Raising a 2-RDM bound without knowing the answer: 3 electrons in 5 orbitals of AlS at 3.45 Å

AlS, with its nuclei 3.45 Å apart along z. We keep 3 electrons in 5 localized ROHF/cc-pVTZ orbitals of the doublet, and freeze the other 26. Filled in the mean field: 1 = s(Al). Half filled: 2 = σ(Al–S). Empty: 3 = px(Al), 4 = py(Al), 5 = σ*(Al–S).

H = Σ h_pq E_pq + ½ Σ (pq|rs)(E_pq E_rs − δ_qr E_ps), where E_pq = a_p†a_q + b_p†b_q, and a and b annihilate up and down electrons. Our bounds are for this finite model, defined by these rounded integrals, with h_pq = h_qp, (pq|rs) = (qp|rs) = (rs|pq) and all others zero. All energies are in millihartree.
h11 = −1022, h22 = −668, h33 = −760, h44 = −760, h55 = −718, h12 = −10, h15 = −30, h25 = −84
(11|11) = 368, (11|22) = 174, (11|33) = 317, (11|44) = 317, (11|55) = 302, (22|22) = 401, (22|33) = 172, (22|44) = 172, (22|55) = 229, (33|33) = 306, (33|44) = 272, (33|55) = 263, (44|44) = 306, (44|55) = 263, (55|55) = 291
(12|12) = 10, (13|13) = 67, (14|14) = 67, (15|15) = 58, (23|23) = 3, (24|24) = 3, (25|25) = 49, (34|34) = 17, (35|35) = 16, (45|45) = 16
(11|12) = −14, (11|15) = −2, (11|25) = 53, (22|12) = 24, (22|15) = 29, (22|25) = −74, (33|12) = −8, (33|15) = 8, (33|25) = 38, (44|12) = −8, (44|15) = 8, (44|25) = 38, (55|12) = 2, (55|15) = 15, (55|25) = 27
(12|15) = 21, (12|25) = −7, (13|23) = −4, (13|35) = 6, (14|24) = −4, (14|45) = 6, (15|25) = −1, (23|35) = 5, (24|45) = 5

We want a good lower bound on the energy E of the lowest doublet, and will compare with a trial state only at the end. The variational 2-RDM (two-electron reduced density matrix) lower bound, or bootstrap, is a semidefinite program. Its unknowns are the one- and two-body moments (expectation values), and it minimizes ⟨H⟩ under conditions that the true state meets. The moments that it finds, the minimizer, need not be those of any state. They can be taken real, and averaged over spin rotations and the changes of orbitals' signs that leave H unchanged. For an open shell, averaging over rotations makes the program smaller but the bound weaker. We start with the sum rules ⟨N⟩ = 3, ⟨E_pq N⟩ = 3⟨E_pq⟩ and ⟨S²⟩ = ¾, and with ⟨O†O⟩ ≥ 0 for every O that removes two electrons (the P condition), adds two (Q) or moves one (G). At each step we try further conditions, going on to larger ones, up to a limit, if none gains much. We shortlist them by their results, and from that list keep the cheapest that gains at least half as much as the best.

For orbital 1, say, α1 = a1†a1, β1 = b1†b1, α1′ = 1 − α1, n1 = E11, m1 = 2 − n1, q1 = n1 − 1, S1 is its spin, and s1 projects on single occupation. Numbers are computed in floating point unless they are called proved. Proved bounds are rounded outwards. Unproved energies and gains can be off by 1 in their last digit, as we round them so that they add up. Working uses the printed numbers, an expectation value given without working uses the unrounded moments, and a 0 may be a small number rounded.

Step 1. P, Q and G give −2032.084. We show a few of the moments, rounded, in units of 10⁻⁴.
moment | meaning | minimizer
m1 | holes in s(Al) | 981
n3 | electrons in px(Al) | 392
n4 | electrons in py(Al) | 392
m1n3 | holes in s(Al) times electrons in px(Al) | 775
m1n4 | holes in s(Al) times electrons in py(Al) | 775
m1n5 | holes in s(Al) times electrons in σ*(Al–S) | 561
S1·S2 | spin correlation of s(Al) and σ(Al–S) | 73
S2·S5 | spin correlation of σ(Al–S) and σ*(Al–S) | −30
S2·S3 | spin correlation of σ(Al–S) and px(Al) | −11
E31² | a pair from s(Al) to px(Al) | −2693
E41² | a pair from s(Al) to py(Al) | −2693
E51² | a pair from s(Al) to σ*(Al–S) | −1981

Erdahl's T1 condition is ⟨O†O + OO†⟩ ≥ 0 for any sum O of products of three annihilators. The three-body terms cancel. T2 is like T1, but for products of a creator followed by two annihilators. The negative eigenvalues of the whole T1 matrix, over spin orbitals, add up to −272 in those units, with most weight on products of the orbitals 115 (28%), 113 (18%), 114 (18%) and 225 (11%). Those of T2 add up to −2548, led by 1†12 (13%), 5†15 (6%), 5†25 (6%) and 1†15 (5%).

To find the numbered tests, we scan thousands of simple inequalities at the minimizer, and pick a few that it breaks, favouring short ones with a large estimated gain.

(1) This tests the amplitude for moving an electron from s(Al) to σ*(Al–S) with the T2 operators u = b1†a1b2, v = b1†a2b2 and w = a5†a1a2, writing (u,v) for ⟨u†v + vu†⟩.
(u,u) = ⟨α1β1′β2 + α1′β1β2′⟩ = ⟨α1′ − α1′β1′ − α1′β2 + β1′β2⟩ = 491 − 479 − 227 + 178 = −37, which is already impossible
(v,v) = ⟨β1′α2β2 + β1α2′β2′⟩ = ⟨1 − β1′ − α2 − β2 + β1′α2 + β1′β2 + α2β2⟩ = 10000 − 491 − 4957 − 4957 + 227 + 178 + 14 = 14
(w,w) = ⟨α1α2α5′ + α1′α2′α5⟩ = ⟨α2 − α1′α2 + α1′α5 − α2α5⟩ = 4957 − 178 + 140 − 31 = 4888
(u,v) = ⟨−a2†a1 + a2†a1β1′ + a2†a1β2⟩ = −218 + 7 + 176 = −35
(u,w) = ⟨a5†b2†b1a2⟩ = 339
(v,w) = ⟨−a5†b2†b1a1⟩ = 233
For O = 10u + 5v − w, (O,O) = 100(−37) + 25(14) + 4888 + 100(−35) − 20(339) − 10(233) = −11072, which is impossible.

(2) W = S1·S3 − 3 S1·S2 vanishes unless s(Al) has an unpaired electron. If only orbital 3 has one too, W ≥ −¾, and if only 2 has, W ≥ −¾. If both have, W is −½ in the quartet and ½ ± ½√13 in the doublets. So, rounding down, W ≥ −(11/8) s1.
⟨(11/8) s1 + S1·S3 − 3 S1·S2⟩ = (11/8)(24) + 1 − 3(73) = −185, which is impossible.

Braces limit O to some orbitals. Three sets in braces give the orbitals for each of O's three factors. Doublet or quartet limits O to that spin.
A condition's cost is its number of Lagrange multipliers: one for an equation or inequality, and r(r + 1)/2 for each spin block with r rows, which makes 1000 for P, Q and G. Its least eigenvalue is that of its matrix at the current minimizer, in the moments' units, with a row for each distinct product of operators. Its gain is the rise in the bound when we add it and solve again.
To search for good orbitals for a type of condition, we estimate the gains of many choices, solve with up to three of the most promising, and list the best. Other candidates may just take the orbitals of a numbered test. In all we solve with 10 conditions, and list 8.
condition | cost | least eigenvalue | gain
(2) alone | 1 | – | 0.044
(1) alone | 1 | – | 0.384
T1 on {1,2} | 3 | 93 | 0.000
doublet T1 on {2}{1,2}{1,5} | 15 | −20 | 0.038
T2 on {1,5}†{2}{1,2} | 24 | −158 | 0.628
T1 on {1,2,5} | 37 | −23 | 0.053
T2 on {1,5}†{1,2}{1,2} | 39 | −164 | 0.650
quartet T2 on {1,3,5}†{2,5}{3,5} | 45 | −26 | 0.033
We keep (1) alone, and the bound rises to −2031.700.

Step 2. From here on we mostly pick moments that have changed a lot, or that a test below depends on.
moment | meaning | last minimizer | minimizer
n4 | electrons in py(Al) | 392 | 377
S1·S2 | spin correlation of s(Al) and σ(Al–S) | 73 | −41
S2·S3 | spin correlation of σ(Al–S) and px(Al) | −11 | 36
S2·S4 | spin correlation of σ(Al–S) and py(Al) | −11 | 36
E31E32 | electrons from s(Al) to px(Al) and from σ(Al–S) to px(Al) | 94 | 139

The negative eigenvalues of T1 add up to −156, led by 115 (45%), 113 (25%), 114 (25%) and 335 (1%). Those of T2 add up to −2318, led by 1†12 (8%), 1†15 (6%), 5†25 (6%) and 3†15 (5%).

(3) The spin of σ(Al–S) can couple to py(Al) only while that holds one electron, and S2·S4 is −¾ in a singlet and ¼ in a triplet. So S2·S4 ≤ ¼ s4.
⟨¼ s4 − S2·S4⟩ = ¼(0) − 36 = −36, which is impossible.

(4) X = α2 + β3 + β4 − α3 − α4 takes integer values, so X(X − 1) ≥ 0.
⟨½X(X − 1)⟩ = ⟨α3 + α4 − α2α3 + α2β3 − α2α4 + α2β4 − α3β3 + α3α4 − β3α4 − α3β4 + β3β4 − α4β4⟩ = 189 + 189 − 87 + 63 − 87 + 63 − 188 + 0 − 0 − 0 + 0 − 188 = −46, which is impossible.

We can ask that a few orbitals have a positive reduced density matrix, with only the electron numbers and spins that the other orbitals can complete. Its higher moments are new unknowns, shared with any other condition on those orbitals. A density matrix has a row for each allowed state. Higher moments are chosen to make the least eigenvalue as large as possible, even where kept conditions share them.
We solve with 16 conditions, and list 10.
condition | cost | least eigenvalue | gain
(4) alone | 1 | – | 0.085
(3) alone | 1 | – | 0.024
T1 on {1,2} | 3 | 83 | 0.000
quartet T2 on {1,2}†{1,5}{2,5} | 21 | −44 | 0.261
(4) for every choice of orbitals | 30 | – | 0.086
T2 on {1,5}†{1,2}{1,2} | 39 | −45 | 0.266
T2 on {3,4}†{2}{3,4} | 46 | −48 | 0.085
density matrix of {1,2,5} | 70 | −11 | 1.107
T2 on {1,5}†{1,2}{1,2,5} | 157 | −61 | 0.560
T1 on {1,3,4,5} | 220 | −26 | 0.168
We keep the density matrix of {1,2,5}, and the bound rises to −2030.593.

Step 3.
moment | meaning | last minimizer | minimizer
q2n5 | excess electrons in σ(Al–S) times electrons in σ*(Al–S) | −97 | 11
S1·S2 | spin correlation of s(Al) and σ(Al–S) | −41 | −8
S3·S5 | spin correlation of px(Al) and σ*(Al–S) | −1 | 0
S4·S5 | spin correlation of py(Al) and σ*(Al–S) | −1 | 0
E43² | a pair from px(Al) to py(Al) | 377 | 330

The negative eigenvalues of T1 add up to −75, led by 115 (37%), 113 (30%), 114 (30%) and 335 (1%). Those of T2 add up to −501, led by 3†14 (9%), 4†13 (9%), 2†12 (7%) and 3†23 (6%).

(5) Let T = S3 + S4, the spin of px(Al) and py(Al), and R = S − T. They must couple to spin ½, so T·S = ½(S² + T² − R²) is 0 if T² = 0, and otherwise has these ranges: T² = ¾, −¼ to ¾; T² = 2, −½ to 1. So T² − T·S ≥ 0.
⟨T·R⟩ = ⟨S1·S3 + S2·S3 + S3·S5 + S1·S4 + S2·S4 + S4·S5⟩ = 1 + 12 + 0 + 1 + 12 + 0 = 26
With T·S = T² + T·R, ⟨T² − T·S⟩ = ⟨−T·R⟩ = −26, which is impossible.

T2′ extends T2 by letting each of its two squares add its own single annihilators, on any of the same orbitals, to O.
We solve with 17 conditions, and list 11.
condition | cost | least eigenvalue | gain
(5) for every choice of orbitals | 10 | – | 0.113
quartet T2 on {1,2,3,4}†{1,4}{3,4} | 78 | −8.9 | 0.090
T2 on {1,5}†{1,2}{1,2,5} | 157 | 2.1 | 0.000
doublet T1 on {1,3,4,5} | 210 | −5.0 | 0.037
density matrices of {1,2,3}, {1,2,4} and {2,3,4} | 210 | −5.2 | 0.323
T1 on {1,3,4,5} | 220 | −5.0 | 0.037
T2′ on {1,2,3} | 606 | −19 | 0.243
all of T1 | 875 | −14 | 0.173
T2′ on {1,3,4}†{3,4}{1,2,3,4} | 1110 | −18 | 0.138
quartet T2 | 1275 | −9.8 | 0.130
T2 on {1,2,3,4}†{1,3,4}{1,2,3,4} | 2130 | −18 | 0.197
The last addition has cut the gain of T2 on {1,5}†{1,2}{1,2,5} from 0.560 to 0.000. We keep the density matrices of {1,2,3}, {1,2,4} and {2,3,4}, and the bound rises to −2030.270.

Step 4.
moment | meaning | last minimizer | minimizer
q2 | excess electrons in σ(Al–S) | −58 | 9
s2 | σ(Al–S) singly occupied | 9904 | 9973
m1q2 | holes in s(Al) times excess electrons in σ(Al–S) | −69 | 27
E53² | a pair from px(Al) to σ*(Al–S) | 250 | 239
E54² | a pair from py(Al) to σ*(Al–S) | 250 | 239

The whole T1 matrix has hardly any negative part. The negative eigenvalues of T2 add up to −60, led by 5†23 (7%), 5†24 (7%), 3†25 (7%) and 4†25 (7%).

condition | cost | least eigenvalue | gain
density matrices of {1,3,5}, {1,4,5}, {2,3,5} and {2,4,5} | 280 | −0.71 | 0.015
all of T1 | 875 | 0.07 | 0.000
quartet T2 | 1275 | −1.1 | 0.013
T2 on {3,4,5}†{1,2,4,5}{2,3,4,5} | 2880 | −4.1 | 0.014
We keep the density matrices of {1,3,5}, {1,4,5}, {2,3,5} and {2,4,5}, and the bound rises to −2030.255.

We stop here, as the conditions' gains have become small next to their total so far.

How much is still missing? The bound has risen by 1.829, while the sum of T2's negative eigenvalues, in units of 10⁻⁴, has gone from −2548 to 0. But that sum can't see what T2 itself misses, so a small one doesn't mean a small gap. To know, we need an upper bound.
A configuration lists the number of electrons in each orbital. The upper bound comes from a trial state, here the lowest doublet eigenvector, at −2030.255. Its main configurations, with their weights rounded down, are 21000 95.5%, 01200 1.6%, 01020 1.6%, 01002 0.88%, 02001 0.16%, 11001 0.11%. So the gap was 1.829 and is now 0.000, with 100% of it closed.

These four additions cost 561. Leaving out each addition in turn would lose 0.000, 0.297, 0.032 and 0.015. So (1) could now be dropped. For comparison, P, Q and G would leave 0.900 with all of T1 at a cost of 875, or 0.000 with all of T2′ at a cost of 10455.

For the member of the multiplet with Sz = S, which S₊ annihilates, instead of the average over rotations, P, Q and G alone would cost 2795 and leave an energy gap of 0.000.

For the conditions that we kept, the Lagrange multipliers write H as a constant plus terms with nonnegative expectation values (a sum-of-squares certificate, too long to print). Rounding them and the trial state, checking in exact arithmetic and rounding the result outwards proves −2030.256 ≤ E ≤ −2030.255.